The lowest [3,1]Pᵉ level of four electrons on a many-valley donor of charge 18: Temple's bound with correlated Gaussians

In an isotropic effective-mass model, four electrons with spin and valley labels are bound to a fixed charge Z = 18. In the continuum and in effective hartree, H = Σᵢ(pᵢ²/2 − 18/rᵢ) + Σᵢ<ⱼ 1/rᵢⱼ. The sector [3,1]Pᵉ has an orbital function of Young symmetry [3,1] (three electrons can share an orbital, but not four), L = 1 and even parity, with multiplets at E₁ ≤ E₂ ≤ …. Enclose E₁.

Bounds and ranges are rounded outwards (lower ends down, upper ends up), with c and η rounded up, and ρ − U and ρ − E₁ down. The tables' gaps and shares come from the printed numbers.

Without repulsion [3,1]Pᵉ begins with 1s²2p² at −405; 1s²2p3p (two levels) at −382.5. With hydrogenic orbitals of charge ζ, the repulsion in 1s²2p² [3,1]Pᵉ is, in Slater integrals, F⁰(1s,1s) + 4F⁰(1s,2p) + 2G¹(1s,2p)/3 + F⁰(2p,2p) − F²(2p,2p)/5 = (5/8 + 236/243 + 224/6561 + 93/512 − 9/512)ζ ≤ 1.7944ζ. So E₁ ≤ (5/4)(ζ² − 36ζ) + 1.7944ζ, or −373.344 at ζ = 17.28. Temple's inequality needs a proved ρ ≤ E₂ above the trial energy U, and −382.5 falls 9.2 short of this one. Bazley's inequality 1/r₁₂ ≥ P(P r₁₂ P)⁻¹P gives solvable Hamiltonians below H, where P projects on pairs from a set of hydrogenic and compact Slater-type orbitals. All omitted orbitals of each l are lowered to the first of them (marked ≥) and feel no repulsion, so the lowest state that uses one is infinitely degenerate, and caps every bound.
orbitals | states | cap (core + omitted orbitals) | E₁ ≥ | E₂ ≥
no repulsion | – | – | −405 | −382.5
1s, 2p–3p | 17 | [2,1]P° + ≥4p at −359.33 | −379.73 | −362.80
1s, 2p–3p + 5 compact | 549 | [2,1]P° + ≥4p at −356.29 | −375.88 | −359.57
1s, 2p–4p + 9 compact | 4374 | [2,1]P° + ≥5p at −352.28 | −375.15 | −358.93
1s, 2p–4p + 25 compact | 123893 | [2,1]P° + ≥5p at −352.01 | −374.56 | −358.50
We take ρ = −358.50.

Let ψ be a normalized sum of Gaussians exp(−Σ aᵢⱼ rᵢ·rⱼ) times one component of u × v, with u and v linear in the rᵢ, projected on [3,1]Pᵉ. Put U = ⟨H⟩, R = (H − U)ψ and σ = ‖R‖. No spectrum lies between E₁ and ρ, so ⟨(H − E₁)(H − ρ)⟩ ≥ 0, which is Temple's E₁ ≥ U − σ²/(ρ − U). Gaussians lack cusps, so it can pay to discount R at high momenta. Inserting a weight 1/(H + c) > 0 replaces σ² by (ρ + c)⟨R,(H + c)⁻¹R⟩. Split H into kinetic and potential energy, T + V. In this sector H ≥ −374.56, so a dilation gives 0.83T + V ≥ −374.56/0.83. Hence H + c ≥ 0.17(T + 40) for c = 458.1 ≥ 0.17 × 40 + 374.56/0.83. As (ρ + c)/0.17 ≤ 586, the weighted bound is E₁ ≥ U − 586η/(ρ − U), for any η ≥ ⟨R,(T + 40)⁻¹R⟩. In ball arithmetic, with gaps relative to a binding energy of about 28.9:
Gaussians | U | ρ − U | σ² | Temple | η | weighted | its gap | seconds
1 | −340.02 | not positive | 62400 | no bound | 28.5 | no bound | – | 0.07
8 | −372.52 | 14.0 | 27300 | −2323 | 1.17 | −421.5 | 169% | 0.9
30 | −374.15 | 15.6 | 8910 | −946 | 0.105 | −378.10 | 14% | 5.0
80 | −374.2604 | 15.7 | 3370 | −589 | 0.00906 | −374.599 | 1.2% | 23
200 | −374.26919 | 15.7 | 1130 | −446.3 | 6.34×10⁻⁴ | −374.2929 | 0.082% | 130
450 | −374.269745 | 15.7 | 275 | −391.8 | 5.92×10⁻⁵ | −374.27196 | 0.0077% | 670

To get η, use 1/(T + 40) ≤ 2.61 Σ t·exp(−tT) over t = 0.01, 0.001, …. For three of the bases, here is ⟨R,exp(−tT)R⟩ with its rounded share of the sum. At all smaller t it's replaced by σ².
t | eight Gaussians | 80 Gaussians | 450 Gaussians
0.01 | 4.53 (10%) | 0.0235 (6.8%) | 1.21×10⁻⁴ (5.3%)
0.001 | 156 (35%) | 0.943 (27%) | 0.00716 (32%)
10⁻⁴ | 1450 (32%) | 11.6 (33%) | 0.0751 (33%)
10⁻⁵ | 7900 (18%) | 67.3 (19%) | 0.367 (16%)
10⁻⁶ | 18800 (4.2%) | 307 (8.9%) | 1.71 (7.6%)
10⁻⁷ | – | 1130 (3.3%) | 7.73 (3.4%)
10⁻⁸ | – | – | 30.9 (1.4%)
the rest | 27300 (0.68%) | 3370 (1.1%) | 275 (1.3%)

The last bound loses 586 × 5.92×10⁻⁵/15.7 = 0.00221, where Temple's loses 275/15.7 = 17.5. Down the ladder the residual's effective kinetic energy σ²/η runs 2200, 23000, 85000, 370000, 1.8×10⁶, 4.6×10⁶, against ⟨T⟩ ≈ 374. The earlier U lie 1.2, 1.5, 1.1, 1.0 and 0.88 times their η above the last U, whereas the bound has to allow for an error of 37.3η. The weighted bound first beats the comparison's −374.56 at 200 Gaussians. With ρ = −382.5 there would be no bound. Choosing the share of T and c afresh, the last gap would be 0.010% with ρ = −362.80, 0.0081% with ρ = −359.57, 0.0078% with ρ = −358.93 and 0.0076% if ρ reached −358.20, a separate upper bound on E₂.

Thus −374.27196 ≤ E₁ ≤ −374.269745, with the lower bound from the weighted column at 450 Gaussians. A core with L = 0 and even parity can't couple with a free electron to Pᵉ. The [3,1]Pᵉ continuum starts at the lowest [2,1]P° level of three electrons, which a separate calculation puts in [−345.3498, −345.3492]. So E₁ is bound by 28.9199 to 28.9228. By Eckart, at most (U − E₁)/(ρ − E₁) ≤ 0.00222/15.7 ≤ 1.5×10⁻⁴ of ψ's weight is in other levels. Uncertified, ψ has ⟨rᵢ⟩ = 0.2026, ⟨rᵢⱼ⟩ = 0.3183, ⟨1/rᵢ⟩ = 10.801 and ⟨1/rᵢⱼ⟩ = 4.861, so ⟨V⟩ = −72 × 10.801 + 6 × 4.861 ≈ −748.5.

The same method at other charges:
Z | ρ without repulsion | ρ with Bazley's | Gaussians | U | η | weighted
4 | −18.889 | −14.344 | 450 | −14.369222 | 2.34×10⁻⁵ | −14.3884
6 | −42.5 | −35.137 | 450 | −35.790692 | 2.78×10⁻⁵ | −35.79287
10 | −118.06 | −105.13 | 450 | −108.620716 | 3.32×10⁻⁵ | −108.62256